Onsager's bound for 8 ions in a round harmonic trap

8 classical point ions move in three dimensions: 2 of kind A (charge q = 1, stiffness s = 1) and 6 of kind B (charge q = 2, stiffness s = 8). A pair at distance r has the energy qq′/r, and the trap gives each particle qsρ²/2, where ρ is its distance from the centre. Enclose the lowest energy E₀.

Bounds are rounded outwards (lower ones down, upper ones up). Percentage gaps come from the printed bounds.

Onsager's idea is to smear each charge over a ball of radius a. By Newton's theorem that can only lower the repulsions, and it adds the self-energy 3q²/(5a). The result is a charged fluid, whose energy is convex in its density, so it can't lie below the fluid's equilibrium.

The fluid. A layer that encloses the charge y balances at ρ³ = y/s, and adds (3/2)(sy²)^(1/3) per unit charge, whose integral is 0.9(sy⁵)^(1/3). Stiffer kinds lie inside, with empty gaps between them.
kind | y | ρ | energy
B | 0 to 12 | 0 to 1.145 | 113.22
A | 12 to 14 | 2.289 to 2.41 | 16.58
The total is 129.80.

Smearing also raises a particle's trap energy by (3/10)qsa². The two costs are least at a³ = q/s, when the ball has the fluid's density, and then total 0.9q²/a. The table uses the unrounded a.
kind | a | cost each | cost in all
A | 1 | 0.9 | 1.80
B | 0.63 | 5.71464 | 34.29
Subtracting 36.09 gives E₀ ≥ 93.71.

The best of 300 numerical descents gives 93.71 ≤ E₀ ≤ 96.14. Its particles lie at these ρ:
kind | fluid | crystal | 2a | median distance to the nearest particle of any kind
A | 2.29–2.41 | 2 at 2.28 | 2.00 | 1.97
B | 0.00–1.14 | 6 at 0.75 | 1.26 | 1.04

Overlapping balls account for 3.4% of the gap (uncertified, from unrounded values): 12 BB pairs within 1.26, the closest at 1.04. The rest is the smeared crystal's energy above the fluid's. Relative to the correlation energy, 33.66, by which the crystal undercuts the 129.80 of the fluid, the gap is 7.2%. Other shapes, each at its best size, do no better:
smearing | lower bound | gap
hollow spheres | 91.90 | 13%
Gaussian clouds | 92.48 | 11%
balls of one radius, 0.643 | 93.38 | 8.2%

By the virial theorem the trap holds a third of E₀, so in any ground state its energy is between 31.23 and 32.05.